Combining N-representability conditions on a budget: the valence electrons of SiC⁺ at 2.40 Å

SiC⁺, with its nuclei 2.40 Å apart along z. We keep 7 electrons in 8 localized ROHF/cc-pVDZ orbitals of the quartet, and freeze the other 12. Filled in the mean field: 1 = σ(Si–C), 2 = s(Si). Half filled: 3 = px(C), 4 = py(C), 5 = σ′(Si–C). Empty: 6 = px(Si), 7 = py(Si), 8 = σ*(Si–C).

H = Σ h_pq E_pq + ½ Σ (pq|rs)(E_pq E_rs − δ_qr E_ps), where E_pq = a_p†a_q + b_p†b_q, and a and b annihilate up and down electrons. Our bounds are for this finite model, defined by these rounded integrals, with h_pq = h_qp, (pq|rs) = (qp|rs) = (rs|pq) and all others zero. Repulsion integrals under 15 were replaced by their mean field. All energies are in millihartree.
h11 = −3154, h22 = −2442, h33 = −2723, h44 = −2723, h55 = −2623, h66 = −2142, h77 = −2142, h88 = −2498, h12 = −91, h15 = 94, h18 = 275, h25 = −215, h28 = −108, h36 = 176, h47 = 176, h58 = 241
(11|11) = 522, (11|22) = 239, (11|33) = 488, (11|44) = 488, (11|55) = 412, (11|66) = 259, (11|77) = 259, (11|88) = 438, (22|22) = 440, (22|33) = 212, (22|44) = 212, (22|55) = 270, (22|66) = 369, (22|77) = 369, (22|88) = 297, (33|33) = 510, (33|44) = 462, (33|55) = 398, (33|66) = 245, (33|77) = 235, (33|88) = 399, (44|44) = 510, (44|55) = 398, (44|66) = 235, (44|77) = 245, (44|88) = 399, (55|55) = 407, (55|66) = 267, (55|77) = 267, (55|88) = 382, (66|66) = 354, (66|77) = 316, (66|88) = 288, (77|77) = 354, (77|88) = 288, (88|88) = 417
(13|13) = 90, (14|14) = 90, (15|15) = 85, (18|18) = 78, (25|25) = 38, (26|26) = 76, (27|27) = 76, (28|28) = 36, (34|34) = 24, (35|35) = 30, (36|36) = 44, (38|38) = 19, (45|45) = 30, (47|47) = 44, (48|48) = 19, (58|58) = 104, (67|67) = 19
(11|12) = 22, (11|15) = −28, (11|18) = −103, (11|25) = 53, (11|28) = 24, (11|36) = −77, (11|47) = −77, (11|58) = −91, (22|15) = 64, (22|18) = 22, (22|25) = −24, (22|36) = 47, (22|47) = 47, (22|58) = 85, (33|15) = −65, (33|18) = −80, (33|25) = 46, (33|28) = 18, (33|36) = −92, (33|47) = −79, (33|58) = −101, (44|15) = −65, (44|18) = −80, (44|25) = 46, (44|28) = 18, (44|36) = −79, (44|47) = −92, (44|58) = −101, (55|15) = −46, (55|18) = −18, (55|25) = 36, (55|28) = 16, (55|36) = −48, (55|47) = −48, (55|58) = −72, (66|15) = 39, (66|28) = 17, (66|36) = 32, (66|47) = 24, (66|58) = 48, (77|15) = 39, (77|28) = 17, (77|36) = 24, (77|47) = 32, (77|58) = 48, (88|12) = 15, (88|18) = −66, (88|25) = 32, (88|28) = 18, (88|36) = −40, (88|47) = −40, (88|58) = −49
(12|25) = 19, (12|28) = 18, (13|16) = −23, (13|35) = −31, (13|38) = −17, (13|56) = 19, (14|17) = −23, (14|45) = −31, (14|48) = −17, (14|57) = 19, (15|36) = 41, (15|47) = 41, (15|58) = 73, (18|36) = 27, (18|47) = 27, (18|58) = 27, (23|26) = 20, (24|27) = 20, (25|28) = 32, (25|58) = −19, (36|47) = 36, (36|58) = 53, (47|58) = 53

What is the best lower bound on the energy E of the lowest quartet that we can find, if the conditions that we add to P, Q and G may cost 8000 in all? The variational 2-RDM (two-electron reduced density matrix) lower bound, or bootstrap, is a semidefinite program. Its unknowns are the one- and two-body moments (expectation values), and it minimizes ⟨H⟩ under conditions that the true state meets. The moments that it finds, the minimizer, need not be those of any state. They can be taken real, and averaged over spin rotations and the changes of orbitals' signs that leave H unchanged. For an open shell, averaging over rotations makes the program smaller but the bound weaker. We start with the sum rules ⟨N⟩ = 7, ⟨E_pq N⟩ = 7⟨E_pq⟩ and ⟨S²⟩ = 15/4, and with ⟨O†O⟩ ≥ 0 for every O that removes two electrons (the P condition), adds two (Q) or moves one (G).

For orbital 1, say, α1 = a1†a1, β1 = b1†b1, α1′ = 1 − α1, n1 = E11, m1 = 2 − n1, q1 = n1 − 1, S1 is its spin, and z1 and s1 project on zero and single occupation. A configuration lists the number of electrons in each orbital. The upper bound comes from a truncated configuration-interaction (CI) trial state, here CISD (up to two electrons moved from 22111000), at −12382.270. Its main configurations, with their weights rounded down, are 22111000 78.0%, 22011100 4.9%, 22101010 4.9%, 22010101 2.1%, 22100011 2.1%, 12111001 0.91%. We build several such states with the help of full CI, which is affordable here, and pick one with a small error. Full CI also guides the search, by showing how much is left to gain. Numbers are computed in floating point unless they are called proved. Proved bounds are rounded outwards. Unproved energies and gains can be off by 1 in their last digit, as we round them so that they add up. Working uses the printed numbers, an expectation value given without working uses the unrounded moments, and a 0 may be a small number rounded.

P, Q and G give −12444.587, which leaves a gap of 62.317. We show a few of the moments, rounded, in units of 10⁻³. We mostly pick ones that differ a lot from the trial state's, or that a test below depends on.
moment | meaning | trial state | minimizer
m2 | holes in s(Si) | 43 | 165
n6 | electrons in px(Si) | 108 | 227
q3 | excess electrons in px(C) | −84 | −118
q4 | excess electrons in py(C) | −84 | −118
z2 | s(Si) empty | 18 | 66
S2·S7 | spin correlation of s(Si) and py(Si) | 0 | 20
E81 | an electron from σ(Si–C) to σ*(Si–C) | −56 | −81
Against the trial state, the minimizer changes the terms of H that move no electrons by +98.89. Among the others, it saves most on moving an electron from σ(Si–C) to σ*(Si–C) (−18.66), then an electron from px(C) to px(Si) (−17.58), then an electron from py(C) to py(Si) (−17.58).

Erdahl's T1 condition is ⟨O†O + OO†⟩ ≥ 0 for any sum O of products of three annihilators. The three-body terms cancel. T2 is like T1, but for products of a creator followed by two annihilators. The negative eigenvalues of the whole T1 matrix, over spin orbitals, add up to −1245 in those units, with most weight on products of the orbitals 267 (5%), 134 (4%), 136 (3%) and 147 (3%). Those of T2 add up to −5704, led by 1†18 (2%), 8†18 (1%), 1†15 (1%) and 8†58 (1%).

To find the numbered tests, we scan thousands of simple inequalities at the minimizer, and pick a few that it breaks, favouring short ones with a large estimated gain.

(1) The spin of py(Si) can couple to s(Si) only while that holds one electron, and S2·S7 is −¾ in a singlet and ¼ in a triplet. So S2·S7 ≤ ¼ s2.
⟨¼ s2 − S2·S7⟩ = ¼(32) − 20 = −12, which is impossible. The trial state gives 1.4.

(2) This tests the spins and occupations of σ(Si–C), px(C) and py(C) with the T1 operators u = a1a3b4 and v = a1b3a4, writing (u,v) for ⟨u†v + vu†⟩.
(u,u) = ⟨α1α3β4 + α1′α3′β4′⟩ = ⟨¼ + ¼ q3 + ¼ q4 − ¼ m1q3 − ¼ m1q4 + ¼ q3q4 + ⅓ S1·S3 − ⅓ S1·S4 − ⅓ S3·S4⟩ = 250 + ¼(−118) + ¼(−118) − ¼(25) − ¼(25) + ¼(9) + ⅓(10) − ⅓(10) − ⅓(193) ≈ 116
(v,v) = ⟨α1β3α4 + α1′β3′α4′⟩ = ⟨¼ + ¼ q3 + ¼ q4 − ¼ m1q3 − ¼ m1q4 + ¼ q3q4 − ⅓ S1·S3 + ⅓ S1·S4 − ⅓ S3·S4⟩ = 250 + ¼(−118) + ¼(−118) − ¼(25) − ¼(25) + ¼(9) − ⅓(10) + ⅓(10) − ⅓(193) ≈ 116
(u,v) = ⟨−a3†b4†b3a4⟩ = ⟨⅔ S3·S4⟩ = ⅔(193) ≈ 129
For O = u − v, (O,O) = 116 + 116 − 2(129) = −26, which is impossible. The trial state gives 13.5.

(3) The spin of px(Si) can couple to s(Si) only while that holds one electron. So S2·S6 ≤ ¼ s2.
⟨¼ s2 − S2·S6⟩ = ¼(32) − 20 = −12, which is impossible. The trial state gives 1.4.

Braces limit O to some orbitals. Three sets in braces give the orbitals for each of O's three factors. Doublet or quartet limits O to that spin. We can ask that a few orbitals have a positive reduced density matrix, with only the electron numbers and spins that the other orbitals can complete. Its higher moments are new unknowns, shared with any other condition on those orbitals.
A condition's cost is its number of Lagrange multipliers: one for an equation or inequality, and r(r + 1)/2 for each spin block with r rows, which makes 6304 for P, Q and G. Its least eigenvalue is that of its matrix at the current minimizer, in the moments' units, with a row for each distinct product of operators. Its gain is the rise in the bound when we add it and solve again. A density matrix has a row for each allowed state. Higher moments are chosen to make the least eigenvalue as large as possible, even where kept conditions share them.
These are the candidates, each tried on its own. Some come from the tests. The others are of types drawn at random, with any orbitals picked from many choices for a large estimated gain, at this minimizer or at the one with another candidate added.
condition | cost | least eigenvalue | gain
(a) (1) for every choice of orbitals | 56 | – | 1.467
(b) (2) for every choice of orbitals | 168 | – | 0.589
(c) density matrix of {1,2,5,8} | 878 | −0.89 | 13.007
(d) quartet T2 on {1,2,3,5,8} | 1275 | −23 | 4.312
(e) T2 on {1,2,5}†{1,2,5}{3,6,7} | 1863 | −38 | 6.260
(f) T2 on {1,3,4,5} | 2380 | −34 | 4.759
(g) T2 on {1,2,5,8} | 2380 | −38 | 8.097
(h) T2 on {2,4,6}†{2,3,6}{2,3,4,5,6,7} | 3987 | −27 | 3.183

Do the gains add? We try some pairs.
conditions | cost | sum of their gains | gain together
(a) and (c) | 934 | 14.474 | 14.722
(a) and (f) | 2436 | 6.226 | 6.167
(b) and (e) | 2031 | 6.849 | 6.594
(b) and (h) | 4155 | 3.772 | 3.424
(c) and (e) | 2741 | 19.267 | 17.600
(c) and (f) | 3258 | 17.766 | 16.046
(d) and (g) | 3655 | 12.409 | 8.452
(e) and (f) | 4243 | 11.019 | 8.485
(e) and (g) | 4243 | 14.357 | 12.815
(e) and (h) | 5850 | 9.443 | 7.266
(f) and (g) | 4760 | 12.856 | 11.472
(f) and (h) | 6367 | 7.942 | 7.544
Of these pairs, (d) and (g) overlap most, by 3.957. (a) and (c) help each other most, by 0.248.

These are all the combinations that fit the budget and leave no room for another candidate.
conditions | cost | sum of their gains | gain together
(a), (b), (c), (d), (e) and (f) | 6620 | 30.394 | 19.460
(a), (b), (c), (d), (e) and (g) | 6620 | 33.732 | 18.241
(a), (b), (c), (d), (f) and (g) | 7137 | 32.231 | 18.204
(a), (b), (c), (d) and (h) | 6364 | 22.558 | 16.878
(a), (b), (c), (e), (f) and (g) | 7725 | 34.179 | 19.439
(a), (b), (c), (e) and (h) | 6952 | 24.506 | 18.763
(a), (b), (c), (f) and (h) | 7469 | 23.005 | 19.601
(a), (b), (c), (g) and (h) | 7469 | 26.343 | 16.686
(a), (b), (d), (e) and (h) | 7349 | 15.811 | 11.403
(a), (b), (d), (f) and (h) | 7866 | 14.310 | 11.493
(a), (b), (d), (g) and (h) | 7866 | 17.648 | 12.056
(a), (d), (e), (f) and (g) | 7954 | 24.895 | 14.551
We keep (a), (b), (c), (f) and (h). Adding up the separate gains would have chosen (a), (b), (c), (e), (f) and (g), and lost 0.162.

The gap is now 42.716. What is still wrong with the minimizer?
moment | meaning | trial state | minimizer
m2 | holes in s(Si) | 43 | 141
n6 | electrons in px(Si) | 108 | 215
q4 | excess electrons in py(C) | −84 | −117
E74 | an electron from py(C) to py(Si) | 193 | 194
E71E14 | electrons from σ(Si–C) to py(Si) and from py(C) to σ(Si–C) | 2 | 23
Against the trial state, the minimizer changes the terms of H that move no electrons by +74.47. Among the others, it saves most on moving an electron from py(C) to py(Si) (−16.31), then an electron from px(C) to px(Si) (−13.38), then an electron from s(Si) to σ′(Si–C) (−10.84).

The negative eigenvalues of T1 add up to −494, led by 267 (7%), 135 (7%), 145 (5%) and 134 (5%). Those of T2 add up to −2612, led by 7†33 (1%), 1†13 (1%), 1†14 (1%) and 1†18 (1%).

(4) This tests the amplitude for moving an electron from py(C) to py(Si) with the T1 operators u = a1a4b4, v = a1a4b7 and w = b1a4a7.
(u,u) = ⟨α1α4β4 + α1′α4′β4′⟩ = ⟨½ + ½ q4 − ½ s4 − ½ m1q4⟩ = 2
(v,v) = ⟨α1α4β7 + α1′α4′β7′⟩ = ⟨¼ m1 + ¼ n7 − ¼ m1q4 − ¼ m1n7 + ¼ q4n7 + ⅓ S1·S4 − ⅓ S1·S7 − ⅓ S4·S7⟩ = 30
(w,w) = ⟨β1α4α7 + β1′α4′α7′⟩ = ⟨¼ m1 + ¼ n7 − ¼ m1q4 − ¼ m1n7 + ¼ q4n7 − ⅓ S1·S4 − ⅓ S1·S7 + ⅓ S4·S7⟩ = 22
(u,v) = ⟨−b7†b4α1′ + b7†b4α4⟩ = ⟨½ E74 − ½ E74m4 − ⅓ E74m1 + ⅙ E71E14⟩ = 13
(u,w) = ⟨−a7†b1†b4a1⟩ = ⟨⅙ E74m1 − ⅓ E71E14⟩ = −11
(v,w) = ⟨−a1†b7†b1a7⟩ = ⟨⅔ S1·S7⟩ = −3
For O = 3u − v + w, (O,O) = 9(2) + 30 + 22 − 6(13) + 6(−11) − 2(−3) = −68, which is impossible. The trial state gives 77.

T2′ extends T2 by letting each of its two squares add its own single annihilators, on any of the same orbitals, to O.
Leaving out each addition in turn would lose 0.433, 0.141, 11.733, 2.915 and 1.466. For comparison, P, Q and G would leave 42.996 with all of T1 at a cost of 15792, or 16.401 with all of T2′ at a cost of 164856.

For the member of the multiplet with Sz = S, which S₊ annihilates, instead of the average over rotations, P, Q and G alone would cost 18200 and leave an energy gap of 26.603.

For the conditions that we kept, the Lagrange multipliers write H as a constant plus terms with nonnegative expectation values (a sum-of-squares certificate, too long to print). Rounding them and the trial state, checking in exact arithmetic and rounding the result outwards proves −12424.986 ≤ E ≤ −12382.270.
Evaluating the certificate in the trial state shows where the remaining gap is, rounded so as to add up: 3.444 in P, 10.191 in Q, 21.924 in G, 0.265 in (1) for every choice of orbitals, 0.320 in (2) for every choice of orbitals, 3.925 in the density matrix of {1,2,5,8}, 1.448 in T2 on {1,3,4,5} and 1.199 in T2 on {2,4,6}†{2,3,6}{2,3,4,5,6,7}. Full CI gives −12392.419, so 10.149 of the gap is the trial state's own error.